Is there a complete gap above band 1 of a centred rectangular lattice with plane group cm?

An atom in the infinite continuum has H = −∇² + V with

V = 1.5 cos x sin y − 1.5 cos 2y − 2 sin 2y.

The coordinates are the phases bᵢ·r of the conventional cell's reciprocal basis, so ∇² = ∂x² + 0.5∂y², with energies in units of ħ²b₁²/2m. Reciprocal vectors G = (h, j) have integer entries with h + j even, and |G|² = h² + 0.5j². Bound Δ = min E₂(k) − max E₁(k), over the whole Brillouin zone of the primitive cell.

Bounds are rounded outwards (lower ones down, upper ones up), and squared distances are rounded up. Percentages and bounds on Δ come from the printed numbers, unless marked “before rounding” or “by slope”.

Term by term V ≥ −(1.5×1 + 1.5×1 + 2×1) = −5, and subdividing the cell proves V ≥ v = −3.26. Treated as separate oscillators (uncertified), the wells give Δ ≈ 1.3.

well at (in units of π) | per primitive cell | V | curvatures κ | quanta √(2κ) | lowest level
(0, 1.19) | 1 | −3.26 | 0.834, 5.26 | 1.29, 3.24 | −1.00

Symmetry and time reversal leave 1/4 of the zone, a quadrilateral with corners Γ = (0, 0), (0, 1), (3/4, 0) and (1/4, 1), where |k|² ≤ 9/16. Plane waves up to a cutoff give upper bounds. On the rest H(k) ≥ d(G) = (|G| − |k|max)² − 3.26. If every d exceeds 0, subtracting Σ V|G⟩⟨G|V/(d) over them (Schur) gives a lower matrix, whose levels below 0 are lower bounds at every k. Where a coarse search puts the edges, the two matrices give:

G² up to | waves | least d | E₁ at (1/2, 1/2) | E₂ at (1/2, 1/2)
4 | 9 | (√5.5 − 0.750)² − 3.26 ≈ −0.7 | ≤ −0.992, no lower bound | ≤ −0.354, no lower bound
9.5 | 23 | (√12 − 0.750)² − 3.26 ≈ 4.1 | [−1.215, −1.195] | [−0.603, −0.585]
22 | 51 | (√24 − 0.750)² − 3.26 ≈ 14.0 | [−1.203131, −1.203075] | [−0.593134, −0.593094]

With 51 waves, the symmetry points and corners show that Δ ≤ −0.593 + 1.204 = 0.611:

k | levels for V = 0 | E₁ | E₂
Γ | 0, 3/2 (×4) | [−1.284, −1.283] | [−0.082, −0.081]
(1/2, 1/2) | 3/8 (×2) | [−1.204, −1.203] | [−0.594, −0.593]
(0, 1) | 1/2 (×2) | [−1.251, −1.250] | [−0.122, −0.121]
(3/4, 0) | 9/16 (×3) | [−1.225, −1.224] | [−0.457, −0.456]

In between, use that H(k) − |k|² is affine in k. Cut the domain into six cells and freeze the lowest state of each centre. Its energy is at least E₁ and convex in k, so the corners prove E₁ ≤ −1.092:

corners | top Ritz value there
Γ, (0, 1), (1/8, 1/2) | −1.167, −1.115, −1.256
Γ, (3/8, 0), (1/4, 1/4) | −1.256, −1.196, −1.234
Γ, (1/2, 1/2), (1/4, 1) | −1.122, −1.126, −1.092
(1/8, 1/2), (0, 1), (1/4, 1) | −1.198, −1.225, −1.197
(1/4, 1/4), (3/8, 0), (1/2, 1/2) | −1.230, −1.193, −1.143
(3/8, 0), (3/4, 0), (1/2, 1/2) | −1.159, −1.144, −1.145

For E₂, cut the domain afresh, and in each cell add to the lower matrix a large multiple of the projector on the centre's lowest state. That has rank one, so the least eigenvalue μ is still at most E₂. For any point c, μ − |k − c|² is concave in k, so its least value at the corners bounds the whole cell. With rounded entries this gives E₂ ≥ −0.660:

corners | μ there | c | squared distance to c | least difference
Γ, (0, 1), (1/4, 1) | −0.086, −0.126, −0.474 | (0.21, 0.84) | 0.397, 0.057, 0.015 | −0.489
Γ, (1/4, 1/4), (1/8, 1/2) | −0.090, −0.437, −0.277 | (1/4, 1/4) | 0.094, 0, 0.047 | −0.437
Γ, (3/8, 0), (1/2, 1/2) | −0.134, −0.549, −0.658 | (0.49, 0.44) | 0.337, 0.111, 0.002 | −0.660
(1/8, 1/2), (1/2, 1/2), (1/4, 1) | −0.303, −0.645, −0.459 | (1/2, 1/2) | 0.141, 0, 0.188 | −0.647
(1/4, 1/4), (1/2, 1/2), (1/8, 1/2) | −0.432, −0.652, −0.297 | (1/2, 1/2) | 0.094, 0, 0.141 | −0.652
(3/8, 0), (3/4, 0), (1/2, 1/2) | −0.590, −0.521, −0.594 | (0.47, 0.24) | 0.038, 0.108, 0.035 | −0.629

Conversely, E₁ ≥ −1.201758 at about (0.547, 0.008), found by the bisection below, and E₂ ≤ −0.593094 at (1/2, 1/2), so Δ ≤ 0.608664. The slack is the distance to that, as a share of its size. Now bisect the worst cell repeatedly, each half keeping its parent's bound if that is better. Here the corner values and distances aren't rounded. For comparison, the last column uses only that √(E + 3.26) has slope at most 1 in k, with at least as many cells.

cells | max E₁ ≤ | min E₂ ≥ | Δ ≥ | slack | time | Δ ≥, by slope
2 + 2 | −0.917 | −0.791 | 0.126 | 79% | 15 ms | −2.241
6 + 6 | −1.092 | −0.660 | 0.432 | 29% | 68 ms | −1.289
24 + 24 | −1.187 | −0.600 | 0.587 | 3.6% | 0.3 s | −0.243
100 + 100 | −1.2001 | −0.5936 | 0.6065 | 0.36% | 1.1 s | 0.218
400 + 400 | −1.201725 | −0.593134 | 0.608591 | 0.012% | 4.6 s | 0.451

So 0.608591 ≤ Δ ≤ 0.608664, and the gap is complete. Before rounding, the cutoff's uncertainty in the two levels behind the upper bound makes up 94% of this interval. Discarding the cells whose bounds rule them out puts the minimum within 0.16 of (1/2, 1/2), up to symmetry. The oscillator estimate is about 2.1 times the gap.

The same proof at other depths gives:

V scaled by | max E₁ | min E₂ | Δ
0.25 | [0.224, 0.225] | [0.315, 0.316] | [0.090, 0.092]
0.5 | [−0.197, −0.195] | [0.080, 0.081] | [0.275, 0.278]
0.75 | [−0.679, −0.676] | [−0.233, −0.232] | [0.443, 0.447]
1 | [−1.201758, −1.201725] | [−0.593134, −0.593094] | [0.608591, 0.608664]